The transverse-field Ising model on a ring of 6, at Γ = 1.5

With Pauli matrices on 6 sites, H = C − Γ Σ Xᵢ and C = Σ J ZᵢZⱼ over 6 bonds:
J = 1 on 1–2, 1–6, 2–3, 3–4, 4–5, 5–6
Bound the lowest energy E₀.

Bounds are rounded outwards (lower ones down, upper ones up), and the values g(b) are rounded down before they are summed. Errors come from the printed bounds.

C is least, −6, in 2 configurations, such as {1,3,5} down. So −6 − 6×1.5 = −15 ≤ E₀ ≤ −9, the energy with every X = 1. Give each site half of its bonds' energy, of size at most ½Σ|J|. Xᵢ anticommutes with that, so E₀ ≥ −6×√(1.5² + 1²) ≥ −10.817.

No off-diagonal element is positive, so E₀ ≥ min Hψ/ψ over configurations, for any ψ > 0 (Barta). Take ψ = r^(C/2) with r = 0.732. If flipping site i raises C by 2bᵢ, then Hψ/ψ = Σ g(bᵢ) with g(b) = −b/2 − 1.5×0.732ᵇ, which is at least −1.804 at b = 2, −1.5 at 0, −1.8 at −2. The worst configuration at each value of C:
C | configurations | down spins of the worst | Hψ/ψ
−6 | 2 | {1,3,5} | 6g(2) ≥ −10.824
−2 | 30 | {1,3} | 3g(2) + 2g(0) + g(−2) ≥ −10.212
2 | 30 | {1} | g(2) + 2g(0) + 3g(−2) ≥ −10.204
6 | 2 | {} | 6g(−2) ≥ −10.8
So Barta's bound is E₀ ≥ −10.824.

The eigenvector certifies −10.05695 ≤ E₀ ≤ −10.05694. It has mean X ≈ 0.87, and weight ≈ 0.24 on the 2 minima of C. Optimized Barta and Rayleigh bounds, with sizes counted after symmetry, and errors from that upper end relative to the 1.05694 that it gains below −9:
  log ψ ∝ C (1 parameter): −10.817 (72%) and −10.011 (4.3%)
  + ZᵢZⱼ at distance 2 (2 parameters): −10.292 (22%) and −10.0526 (0.41%)
  + all ZᵢZⱼ (3 parameters): −10.120 (6.0%) and −10.05649 (0.043%)
Minimizing ⟨H⟩ subject only to ⟨O†O⟩ ≥ 0 needs no enumeration. It gives −10.133 (7.2%; 10 moments) with O spanned by 1 and single Paulis, −10.133 (7.2%; 14 moments) with bond ZZ too and −10.0607 (0.36%; 49 moments) with all bond strings.

The two simple lower bounds at other fields, each retuned:
Γ | anticommutation ≥ | r | Barta ≥ | E₀ ≤
0.25 | −6.19 | 0.36 | −6.20 | −6.09
1 | −8.49 | 0.644 | −8.49 | −7.72
3 | −18.98 | 0.849 | −18.98 | −18.50
10 | −60.30 | 0.9513 | −60.31 | −60.15